Density-matrix bounds for H₃GeSH as the orbital space grows

The model geometry is Cs, with these bond lengths in Å: Ge–S 2.23; S–H1 1.35; Ge–H2 1.53; Ge–H3, Ge–H4 1.54. Angles: H2–Ge–S 105°, H3–Ge–S 111°, H1–S–Ge 95°. Dihedrals: H3–Ge–S–H1 −61°, H2–Ge–S–H1 180°. H(M) is the Coulomb Hamiltonian of 10 electrons in the 5 highest filled orbitals of restricted Hartree–Fock/cc-pVDZ and the first M − 5 of their MP2 natural virtual orbitals, with 21 inner orbitals (16 a′, 5 a″) kept full. This finite model is defined by its integrals in double precision, and its lower bounds say nothing about the continuum.

Orbitals (Cs labels; main atomic weights; outer means beyond the valence shells):
1 (a′): σ(S–H1); S 3p 46%, H1 1s 22%, Ge 4p 14%
2 (a″): σ(Ge–H3, Ge–H4); H3/H4 1s 50%, Ge 4p 42%
3 (a′): σ(Ge–H2); H2 1s 40%, Ge 4p 35%
4 (a′): σ(Ge–S); S 3p 66%, Ge 4p 18%
5 (a″): S 3p
6 (a′): σ*(Ge–S, S–H1); S 3p 38%, H1 1s 25%, non-valence 15%
7 (a′), 8 (a″), 9 (a′): partly outer
10 (a″): outer S d
11 (a′): σ*(Ge–H); Ge 4s 29%, H3/H4 1s 26%, H2 1s 16%, non-valence 15%

E(M) is its lowest singlet eigenvalue, in millihartree (mEh) from the Hartree–Fock determinant Φ, at −2475.2095 hartree. How tight are the lower bounds at M = 6, 7, 8, 9, 10 and 11, and does a bound for one space hold in the next?

Energy bounds are rounded outwards (lower ones down, upper ones up), and the tabulated MP2, CCSD and CCSD(T) energies towards E. The gaps and percentages that follow come from the printed numbers, and are rounded up where marked ≤.

⟨H⟩ is linear in the one- and two-electron density matrices (the moments), so its minimum under conditions that every state obeys is a lower bound, here certified in interval arithmetic. The minimizing moments are called the optimum. With annihilators a, occupations n = a†a and their total N, ⟨B†B⟩ ≥ 0 for any linear combination B of monomials aa (D), a†a† (Q) or a†a (G). For aaa (T1) or a†aa (T2), the three-electron terms cancel in ⟨B†B + BB†⟩ ≥ 0. The moments are spin-invariant, and obey the sum rules ⟨X(N − 10)⟩ = ⟨XS_z⟩ = 0 for X = 1 or a†a.

The MP2 occupations of orbitals 6 to 11 are 0.021, 0.016, 0.015, 0.013, 0.011, 0.0088. Full CI gives the trial states Ψ, which are numerically exact.
M | determinants | totally symmetric singlet functions | distinct moments | E ≤
6 | C(6,5)² = 36 | 13 | 204 | −10.1474
7 | C(7,5)² = 441 | 106 | 365 | −23.4826
8 | C(8,5)² = 3,136 | 606 | 583 | −38.9554
9 | C(9,5)² = 15,876 | 2,688 | 918 | −52.3353
10 | C(10,5)² = 63,504 | 9,772 | 1,358 | −70.72
11 | C(11,5)² = 213,444 | 30,632 | 1,969 | −80.04

Lower bounds, each with its gap over the correlation energy −E(M) and its seconds (– was not run):
M | DQ | DQG | DQG+T1 | DQG+T1+T2
6 | −10.1475 (≤ 0.00099%, 0.02) | −10.1475 (≤ 0.00099%, 0.04) | −10.1475 (≤ 0.00099%, 0.08) | −10.1475 (≤ 0.00099%, 0.4)
7 | −49.1 (109%, 0.06) | −24.574 (4.6%, 0.1) | −23.709 (0.96%, 0.2) | −23.4837 (0.0047%, 1.7)
8 | −153.5 (294%, 0.1) | −45.03 (16%, 0.3) | −40.199 (3.2%, 0.5) | −39.0209 (0.17%, 4.8)
9 | −271 (418%, 0.4) | −64.21 (23%, 0.6) | −55.68 (6.4%, 1.6) | −52.5027 (0.32%, 15)
10 | −419 (492%, 1.1) | −84.39 (19%, 1.3) | −76.41 (8.0%, 3.4) | –
11 | −534 (567%, 2.0) | −101.2 (26%, 3.0) | −88.81 (11%, 8.0) | –
At M = 6 there are only two holes, for which Q is exact.

At M = 7 (moments are uncertified), the DQG optimum violates T1, for example on orbitals 1 [σ(S–H1)], 4 [σ(Ge–S)], 6 [σ*(Ge–S, S–H1)] and 7 [partly outer]. Take B₁ = a₇↑a₆↓a₁↑, B₂ = a₇↑a₆↓a₄↑ and B₃ = a₇↑a₆↑a₄↓ (braces are anticommutators).
rounded mean of | Ψ | DQG
{B₁†, B₁} = n₁↑n₆↓n₇↑ + (1−n₁↑)(1−n₆↓)(1−n₇↑) = 1 − n₁↑ − n₆↓ − n₇↑ + n₁↑n₆↓ + n₁↑n₇↑ + n₆↓n₇↑ | 0.00259 | 0.00285
{B₂†, B₂} = n₄↑n₆↓n₇↑ + (1−n₄↑)(1−n₆↓)(1−n₇↑) | 0.00190 | 0.00131
{B₃†, B₃} = n₄↓n₆↑n₇↑ + (1−n₄↓)(1−n₆↑)(1−n₇↑) | 0.00047 | 0.00100
{B₁†, B₂} = [n₆↓n₇↑ − (1−n₆↓)(1−n₇↑)]a†₁↑a₄↑ = −(1 − n₆↓ − n₇↑)a†₁↑a₄↑ | 0.00084 | 0.00192
{B₁†, B₃} = [n₇↑ + (1−n₇↑)]a†₁↑a†₆↓a₆↑a₄↓ = a†₁↑a†₆↓a₆↑a₄↓ | −0.00082 | −0.00099
{B₂†, B₃} = [n₇↑ + (1−n₇↑)]a†₄↑a†₆↓a₆↑a₄↓ = a†₄↑a†₆↓a₆↑a₄↓ | 0.00018 | 0.00036
For B = B₁ − B₂ + B₃, the last column gives ⟨B†B + BB†⟩ = 0.00285 + 0.00131 + 0.00100 − 2×0.00192 − 2×0.00099 − 2×0.00036 = −0.00138, against 0.00128 in Ψ. Alone, this 3×3 block gives E ≥ −24.547, closing 2.5% of the gap.

At M = 7, the DQG optimum violates T2, for example on orbitals 4 [σ(Ge–S)], 6 [σ*(Ge–S, S–H1)] and 7 [partly outer]. Take B₁ = a†₇↓a₆↑a₄↑ and B₂ = a†₇↓a₇↑a₄↑.
rounded mean of | Ψ | DQG
{B₁†, B₁} = n₄↑n₆↑(1−n₇↓) + (1−n₄↑)(1−n₆↑)n₇↓ = n₇↓ + n₄↑n₆↑ − n₄↑n₇↓ − n₆↑n₇↓ | 0.0071 | 0.0081
{B₂†, B₂} = n₄↑n₇↑(1−n₇↓) + (1−n₄↑)(1−n₇↑)n₇↓ | 0.0019 | 0.0001
{B₁†, B₂} = [n₄↑(1−n₇↓) − (1−n₄↑)n₇↓]a†₆↑a₇↑ = (n₄↑ − n₇↓)a†₆↑a₇↑ | 0.0032 | 0.0027
In the last column the cross term's size exceeds the Cauchy–Schwarz limit √(0.0081×0.0001) = 0.0009. For B = B₁ − 2B₂, ⟨B†B + BB†⟩ = 0.0081 + 4×0.0001 − 4×0.0027 = −0.0023, against 0.0019 in Ψ. Alone, this 2×2 block gives E ≥ −24.508, closing 6.0% of the gap.

At M = 8, the DQG optimum violates T1, for example on orbitals 5 [S 3p] and 7, 8 [partly outer]. For B = a₈↑a₇↑a₅↑, {B†, B} = n₅↑n₇↑n₈↑ + (1−n₅↑)(1−n₇↑)(1−n₈↑) = 1 − n₅↑ − n₇↑ − n₈↑ + n₅↑n₇↑ + n₅↑n₈↑ + n₇↑n₈↑ has the mean 0.0005 in Ψ, but −0.0018 in that optimum. Alone, this inequality gives E ≥ −44.82, closing 3.5% of the gap.

At M = 8, the DQG optimum violates T2, for example on orbitals 4 [σ(Ge–S)], 5 [S 3p] and 7, 8 [partly outer]. Take B₁ = a†₇↓a₈↑a₇↑ and B₂ = a†₄↓a₇↑a₅↑.
rounded mean of | Ψ | DQG
{B₁†, B₁} = n₇↑(1−n₇↓)n₈↑ + (1−n₇↑)n₇↓(1−n₈↑) = n₇↓ − n₇↑n₇↓ + n₇↑n₈↑ − n₇↓n₈↑ | 0.0051 | 0.0045
{B₂†, B₂} = (1−n₄↓)n₅↑n₇↑ + n₄↓(1−n₅↑)(1−n₇↑) | 0.0047 | 0.0007
{B₁†, B₂} = −[n₇↑ + (1−n₇↑)]a†₄↓a†₈↑a₇↓a₅↑ = −a†₄↓a†₈↑a₇↓a₅↑ | 0.0037 | 0.0043
In the last column the cross term's size exceeds the Cauchy–Schwarz limit √(0.0045×0.0007) = 0.0018. For B = B₁ − B₂, ⟨B†B + BB†⟩ = 0.0045 + 0.0007 − 2×0.0043 = −0.0034, against 0.0024 in Ψ. Alone, this 2×2 block gives E ≥ −44.66, closing 6.1% of the gap.

The best bounds enclose the fall in E at each step. The last two columns name the first trial state that lies below the smaller space's lower bound.
step | at least | at most | undercuts DQG | undercuts DQ
6 → 7 | −10.1475 − (−23.4826) = 13.3351 | −10.1474 − (−23.4837) = 13.3363 | M = 7 | M = 7
7 → 8 | −23.4837 − (−38.9554) = 15.4717 | −23.4826 − (−39.0209) = 15.5383 | M = 8 | M = 9
8 → 9 | −39.0209 − (−52.3353) = 13.3144 | −38.9554 − (−52.5027) = 13.5473 | M = 9 | none here
9 → 10 | −52.5027 − (−70.72) = 18.2173 | −52.3353 − (−76.41) = 24.0747 | M = 10 | none here
10 → 11 | −76.41 − (−80.04) = 3.63 | −70.72 − (−88.81) = 18.09 | none here | none here
So a bound does not carry over: the best one for M = 6, 7, 8, 9 or 10 is provably false in the next space.

Floating-point approximations, and the side of E(M) on which the bounds put them:
M | MP2 | CCSD | CCSD(T)
6 | −6.7 above | −10.1474 undecided | −10.1474 undecided
7 | −15.9 above | −23.456 above | −23.4728 above
8 | −29.5 above | −38.836 above | −38.906 above
9 | −41.9 above | −52.11 above | −52.243 above
10 | −59.9 above | −70.35 above | −70.56 above
11 | −66.7 above | −79.57 above | −79.85 above
With all 39 virtual orbitals, MP2 gives −154.2.